Local energies of the spin-3/2 Heisenberg chain with rhombic anisotropy

Each site n ∈ ℤ has a spin Sₙ of length 3/2 (ħ = 1), and

H = Σₙ [Sₙ·Sₙ₊₁ − [(Sˣₙ)² − (Sʸₙ)²]].

Bound the ground-state energy per site, e, by Barta's inequality with Jastrow functions.

Bounds are rounded outwards (lower ones down, upper ones and ⟨H⟩ up), but a fraction's decimal after ≈ is rounded to the nearest. Gaps come from the printed bounds.

Turning S₁, S₃, … by π about z leaves no positive off-diagonal element. The ground state is then nonnegative, so for any ψ > 0, e is an average of the local energy Hψ/ψ per site over configurations, and at least its minimum. For spins of length s and z component m, put ψ = φ Π √binomial(2s, s + m). A step from m to m ± 1 then contributes s ∓ m in place of a square root. Single and double arrows are m = ±½ and ±3/2.

For φ = 1 the local energy is −0.75 on the repeated pattern ⇑, −2.75 on ↑, −5.75 on ⇑↓, −9.75 on ⇑⇓, −6.75 on ⇑⇑⇓ and −73/12 on ⇑↑⇓, and a search of all patterns finds nothing lower than −9.75.

For φ = Πₙ u^((Sᶻₙ)²), lowering Sᶻₙ and raising Sᶻₙ₊₁ multiplies φ by u^(−2Sᶻₙ + 2Sᶻₙ₊₁ + 2); lowering Sᶻₙ twice, by u^(−4Sᶻₙ + 4) (with the values before the move).

pattern | local energy | at u = 4/3
⇑ | 2.25 − 3u⁻² | 0.5625
↑ | 0.25 − 3u² | −5.0833
⇑↑ | −0.75 − 1.5u⁻² − 0.5u² | −2.4826
⇑↓ | −0.75 − 4.5u⁻² − 0.5u² | −4.1701
⇑⇓ | −2.25 − 4.5u⁻⁴ − 3u⁻² | −5.3613
↑↓ | −2.25 − u² − 0.5u⁴ | −5.6080
↑↑↓ | −17/12 − (5/3)u² − (1/3)u⁴ | −5.4331

Each piece of the local energy depends on at most two consecutive spins, so a configuration is a path through overlapping words, and the lowest is a cycle. The table shows a few, including the lowest from a search of them all, the pattern ↑↓, so e ≥ −1817/324 ≈ −5.6080.

For φ = Πₙ u^((Sᶻₙ)²) v^(2 SᶻₙSᶻₙ₊₁), lowering Sᶻₙ and raising Sᶻₙ₊₁ multiplies φ by u^(−2Sᶻₙ + 2Sᶻₙ₊₁ + 2) v^(−2Sᶻₙ₋₁ + 2Sᶻₙ − 2Sᶻₙ₊₁ + 2Sᶻₙ₊₂ − 2); lowering Sᶻₙ twice, by u^(−4Sᶻₙ + 4) v^(−4Sᶻₙ₋₁ − 4Sᶻₙ₊₁).

pattern | local energy | at u = 10/9, v = 23/25
⇑ | 2.25 − 3u⁻²v⁻¹² | −4.3593
↑ | 0.25 − u²v⁻⁴ − 2u²v⁻² | −4.3905
⇑↑ | 0.75 − 1.5(u⁻²v⁻⁴ + v²) − 0.5u²v⁻¹² | −3.8945
⇑↓ | −0.75 − 1.5u⁻²v⁴ − 3u⁻²v⁶ − 0.5u²v¹² | −3.3208
⇑⇓ | −2.25 − 4.5u⁻⁴v¹⁰ − 3u⁻²v¹² | −4.42594
⇑⇑↑↓⇓⇓↓↑ | 0.875 − 1.5u⁻²v⁻⁸ − 0.5(v⁻⁶ + u²v⁻⁴) − 0.75v⁻⁴ − 0.125u⁴v² | −4.3868

With words of four spins, the search finds no cycle below the pattern ⇑⇓, so e ≥ −4.4260.

A matrix-product state of bond dimension 32 gives e ≤ −4.060. Each row below optimizes one factor for every product of z components of its type and of even degree. The factors printed above were simplified, so a row of the same type can do better. A gap is the distance to −4.060 as a fraction of |e| ≈ 4.060.

products | factors | e ≥ | gap | some lowest patterns | ⟨H⟩ in ψ | time
one site | 1 | −5.483 | 35% | ⇑⇓, ↑↓ | −3.598 | 0.01 s
pairs, distance ≤ 1 | 2 | −4.406 | 8.5% | ↓, ⇑⇓, ⇑⇑↑↓⇓⇓↓↑ | −4.048 | 0.01 s
pairs, distance ≤ 2 | 3 | −4.371 | 7.7% | ⇑⇓, ↑↑↑↓↓↓, ⇑⇑⇓⇓↑⇑⇑⇓⇓↓ | −4.046 | 0.03 s
pairs, distance ≤ 3 | 4 | −4.339 | 6.9% | ↓, ⇑⇓, ⇑⇑⇓⇓ | not computed | 0.4 s
degree ≤ 4, distance ≤ 2 | 12 | −4.170 | 2.7% | ⇑⇓, ↑↓, ⇑↑⇓↓↓ | −4.0584 | 0.7 s
degree ≤ 4, distance ≤ 3 | 23 | −4.122 | 1.5% | ⇑↑, ⇑⇓, ↑↓ | not computed | 9 s

So local energies and that state give −4.122 ≤ e ≤ −4.060. The lower bound comes from the optimized factors of the row “degree ≤ 4, distance ≤ 3”, by a separate certificate that is not printed. For comparison, locally translation-invariant density matrices on four spins give e ≥ −4.082 (0.9 s), a gap of 0.022, which is 2.8 times narrower than the 0.062 of local energies. Altogether, with those density matrices, −4.082 ≤ e ≤ −4.060.